Umbrella motion of the difluoromethyl radical

Let x measure the pyramidal distortion at C in the difluoromethyl radical (SMILES F[CH]F), as mass-weighted distance from planarity along a relaxed path, in units of 0.8 √u Å. In cm⁻¹, on the whole line,

H = −26.3 d²/dx² + V, V = −6328x² + 4408x⁴.

V was fitted to B3LYP/def2-TZVPP energies for |x| ≤ 1.0 (rms error 50 cm⁻¹); the rounded numbers define H. Bound the lowest even and odd levels, E₀ and E₁, and their difference δ. All claims are about this model, not about experiment.

Bounds, including derived ones and any figure marked "at most", are rounded outwards (lower ones down, upper ones up). Widths, ratios and the percentage come from the printed numbers.

V has minima of −2271.1 at x = ±0.847, with harmonic quantum 1154. A tangent to V as a function of x² is an oscillator that lies under it:

V ≈ −2280 + 12.4672x² + 4408(x² − 0.7192)².

Dropping the last term gives E₀ ≥ −2262, from −2280.0 + √(26.3·12.4672). That falls short of the best upper bound below by 98% of the zero-point energy, 556.9. The tangent at x² = 0.73 gives E₁ ≥ −2190, from −2349.0 + 3√(26.3·107.68).

Bazley and Fox keep part of what was dropped: R² ≥ RPR for any projector P. For that take

V = −15912.88 + 10422.4x² + 4408(x² − 1.9)².

Its oscillator has states |n⟩ at −15912.88 + 523.554(2n + 1), and R = x² − 1.9 has ⟨n|R|n⟩ = 0.02512(2n + 1) − 1.9 and ⟨n + 2|R|n⟩ = 0.02512√((n + 1)(n + 2)). The rest of V is 4408R². With P on the first N states of a given parity, only finitely many levels move. For N = 1, R|0⟩ = −1.875|0⟩ + 0.03552|2⟩, so the even block is

[105.6, −293.6; −293.6, −13289.5],

with lowest eigenvalue at least −13296; the first unmoved even level is −11200. The smaller of the two bounds E₀, and is still below the tangent bound. Upper ends in the table are Ritz values in the same N + 1 states.

N | E₀ | E₁ | δ | width/final δ | time
1 | [−13296, −259] | [−12251, −365] | [−11992, 12931] | 97000 | 7 ms
2 | [−11207, −677] | [−10165, −882] | [−9488, 10325] | 77000 | 7 ms
4 | [−7051, −1418] | [−6020, −1528] | [−4602, 5523] | 39000 | 10 ms
6 | [−2984, −1690] | [−2055, −1705] | [−365, 1279] | 6400 | 9 ms
8 | [−1714.95, −1714.13] | [−1714.53, −1713.90] | [−0.4, 1.1] | 5.8 | 10 ms
10 | [−1714.183, −1714.167] | [−1713.9138, −1713.9125] | [0.253, 0.271] | 0.070 | 10 ms
12 | [−1714.16957, −1714.16929] | [−1713.912831, −1713.912776] | [0.25645, 0.25680] | 0.0014 | 10 ms
14 | [−1714.1693202, −1714.1693175] | [−1713.91278352, −1713.91278259] | [0.2565339, 0.2565377] | 1.5×10⁻⁵ | 10 ms

The two brackets separate at N = 10. At N = 6 the lower bound on E₀ is off by at most 1300 and the upper one by at most 25. The last row also gives E₂ in [−707.15956, −707.15953] and E₃ in [−688.17181, −688.17178]. Since E₀ < V(0) = 0, the ground state of the difluoromethyl radical dips at planarity; the higher eigenvalues of the last row's matrices show that exactly 4 levels lie below the barrier. The splitting is 7.6906 to 7.6909 GHz. E₃ − E₂ is 74 times δ. The semiclassical estimate 1154·exp(−7.198)/√(eπ) = 0.295, with the barrier integral at the harmonic level, is 1.15 times δ.

With the same V and other masses, and R chosen afresh for each:

change | kinetic coefficient | N | E₀ | δ | lower end/0.2565339
D for H throughout | 18.3 | 16 | [−1803.47, −1803.46] | [0.029646, 0.029647] | 0.116
T for H throughout | 15.5 | 16 | [−1839.65, −1839.64] | [0.0096401, 0.0096407] | 0.0376

Gaps and ratios use the printed bounds unless stated. Intermediate decimals and uncertified values are each rounded from full precision. The final bounds are the row N = 14, and the worked block is the row N = 1.